Boundary terms in a cluster bound for the extended Hubbard model on the zigzag ladder at n = 1

Spin-½ electrons move on an infinite one-dimensional lattice. The bonds are of two types:
  α (first neighbours): j–(j+1), with t = 1, V = 1
  β (second neighbours): j–(j+2), with t = 0.8, V = 0.8
Each site has four bonds.

  H = Σ_bonds [−t T_ij + V q_i q_j] + Σ_sites (U/2) q_i²,

with T_ij = Σ_σ (c†_iσ c_jσ + h.c.) and q_i = n_i − 1. Here U = 5. There is n = 1 electron per site, and e is the ground-state energy per site.

Take 4 consecutive sites, numbered 1 to 4. Which equalities between the means of equivalent operators raise its lower bound on e most, once the weights of H's own terms are optimized?

Bounds are rounded outwards (lower ones down, upper ones up). Gaps and percentages come from the printed numbers.

Averaging a ground state over the lattice's symmetries keeps its energy and gives equivalent terms equal means. So if a cluster operator h has the same total coefficient, for each type of term, as one cell of H − μ Σ q_i, then e = ⟨h⟩, which is at least the lowest level λ of h over all sectors of particle number and Sᶻ. Each bound has its own best μ, and a cluster's means refer to a mixture of the lowest states of h with the right density. The cluster has the bonds α 12 23 34, β 13 24. Equal weights give
  h = −(1/3)(T_12 + T_23 + T_34) − 0.4(T_13 + T_24) + 0.625(q_1² + q_2² + q_3² + q_4²) + (1/3)(q_1 q_2 + q_2 q_3 + q_3 q_4) + 0.4(q_1 q_3 + q_2 q_4) − μ[0.25(q_1 + q_2 + q_3 + q_4)],
and e ≥ −1.0945 at μ ≈ 0.00. The largest sector has 36 states. Some of the means that should agree are (uncertified)
  q_1² 0.276, q_2² 0.315;
  T_12 0.117, T_23 0.673;
  q_1 0.088, q_2 −0.088.
The optimized weights, at μ = 0, round to
  h = −0.73(T_12 + T_34)/2 − 0.27 T_23 − 0.8(T_13 + T_24)/2 + 0.59(q_1² + q_4²)/2 + 1.91(q_2² + q_3²)/2 + 0.58(q_1 q_2 + q_3 q_4)/2 + 0.42 q_2 q_3 + 0.8(q_1 q_3 + q_2 q_4)/2 + 0.02(q_1 + q_4)/2 − 0.02(q_2 + q_3)/2.
With 0, 1, 2, … electrons the lowest levels are about 4.30, 1.61, −0.37, −0.87, −1.067, −0.80, 0.12, 1.97, 4.30. The proved minimum gives e ≥ −1.0674. A separate certificate, not shown, has less rounded coefficients, and its own minimum over all particle numbers gives −1.0673.

Upper bounds come from trial states. Uncorrelated sites, filled at random so as to minimize just the on-site terms, have energy 0. A Hartree–Fock state in a tripled cell (local spins up to 0.40, hardly any net spin) gives e ≤ −0.5122. Matrix-product states of bond dimension 16, 40 and 100 give e ≤ −0.5936, −0.6033 and −0.6084. A gap is the distance from a lower bound to −0.6084, relative to the energy 0.6084 gained over the uncorrelated sites.

If operators F and G are equivalent in the lattice, a multiple of F − G may be added to h, and the best one forces ⟨F⟩ = ⟨G⟩. Below, operators are averaged over the permutations generated by (1 4)(2 3). We write S_i for the spin at i, X_ij = Σ_σ (c†_iσ c_jσ + h.c.)(n_i,−σ − ½), Y_ij = Σ_σ (c†_iσ c_jσ + h.c.)(n_i,−σ − n_j,−σ)², S_ij = ½ c†_i σ c_j + h.c. (σ being the Pauli matrices) and R_kij = c†_k↑ c†_k↓ (c_i↓ c_j↑ + c_j↓ c_i↑) + h.c. For the five types of operator whose means disagree most, among simple ones on up to three orbitals, imposing just the most violated relation gives
  S_1·S_23 − S_2·S_34, with mean 0.244: e ≥ −1.0045;
  X_23 − X_12, with mean 0.204: e ≥ −1.0138;
  S_2·S_3 − S_1·S_2, with mean 0.190: e ≥ −1.0323;
  Y_12 − Y_23, with mean 0.144: e ≥ −1.0276;
  X_13 − X_24, with mean 0.126: e ≥ −1.0468.
Each step below makes such trials and keeps the best, reoptimizing all coefficients.
step | F | G | ⟨F⟩, ⟨G⟩ before | both after | lower bound | its rise as a share of the starting gap
1 | S_1·S_23 | S_2·S_34 | 0.086, −0.158 | −0.045 | −1.0045 | 14%
2 | R_234 | R_123 | 0.105, 0.065 | 0.062 | −0.9959 | 1.9%
3 | q_1 T_23 | q_2 T_34 | −0.060, −0.064 | −0.061 | −0.9958 | 0.02%

Optimizing the weights of H's terms imposes 4 relations and gives −1.0673. Whole families, with P_ij = c†_i↑ c†_i↓ c_j↓ c_j↑ + h.c., add to that:
family | more relations | lower bound | share of that gap closed
+ X_ij | 3 | −1.0027 | 14%
+ S_k·S_ij | 1 | −1.0045 | 14%
+ q_k² T_ij | 1 | −1.0096 | 13%
+ Y_ij | 1 | −1.0276 | 8.7%
+ S_i·S_j | 1 | −1.0323 | 7.6%
+ q_i q_j² | 3 | −1.0386 | 6.3%
+ q_i² q_j² | 1 | −1.0396 | 6.0%
+ q_k S_i·S_j | 1 | −1.0399 | 6.0%
+ q_k² S_i·S_j | 1 | −1.0426 | 5.4%
+ q_k T_ij | 1 | −1.0600 | 1.6%
+ P_ij | 1 | −1.0645 | 0.6%
+ R_kij | 1 | −1.0648 | 0.5%
+ the families on up to two orbitals together | 10 | −0.9958 | 16%
+ the families on up to three orbitals together | 16 | −0.9958 | 16%
The first eight families' largest mismatches at the optimized weights are X_23 0.115 against X_12 −0.089; S_1·S_23 0.086 against S_2·S_34 −0.158; q_1² T_23 0.111 against q_2² T_34 −0.014; Y_12 0.270 against Y_23 0.126; S_2·S_3 0.070 against S_1·S_2 −0.120; q_1 q_3² 0.031 against q_2 q_4² −0.031; q_1² q_2² 0.078 against q_2² q_3² 0.053; q_1 S_2·S_3 0.000 against q_2 S_3·S_4 −0.024.
The last row took <0.1 s from a warm start, and the three chosen relations reach 100% of its gain over their starting point.

The gap 0.3874 of the best bound splits among the terms of H by the difference of their uncertified means:
term | coefficient per site | mean in the bound | in the best trial state | part of the gap
q_i² | 2.5 | 0.2419 | 0.2240 | −0.045
T_ij on α bonds | −1 | 0.0819 | 0.7020 | −0.620
q_i q_j on α bonds | 1 | −0.0061 | −0.0605 | −0.054
T_ij on β bonds | −0.8 | 1.6609 | 0.4708 | 0.952
q_i q_j on β bonds | 0.8 | −0.2298 | −0.0368 | 0.154

Result: −0.9958 ≤ e ≤ −0.6084, a gap of 64%. The lower bound comes from step 3, by a separate certificate that is not shown. The best mean-field energy found, −0.5122, is too high by 0.0962 to 0.4836.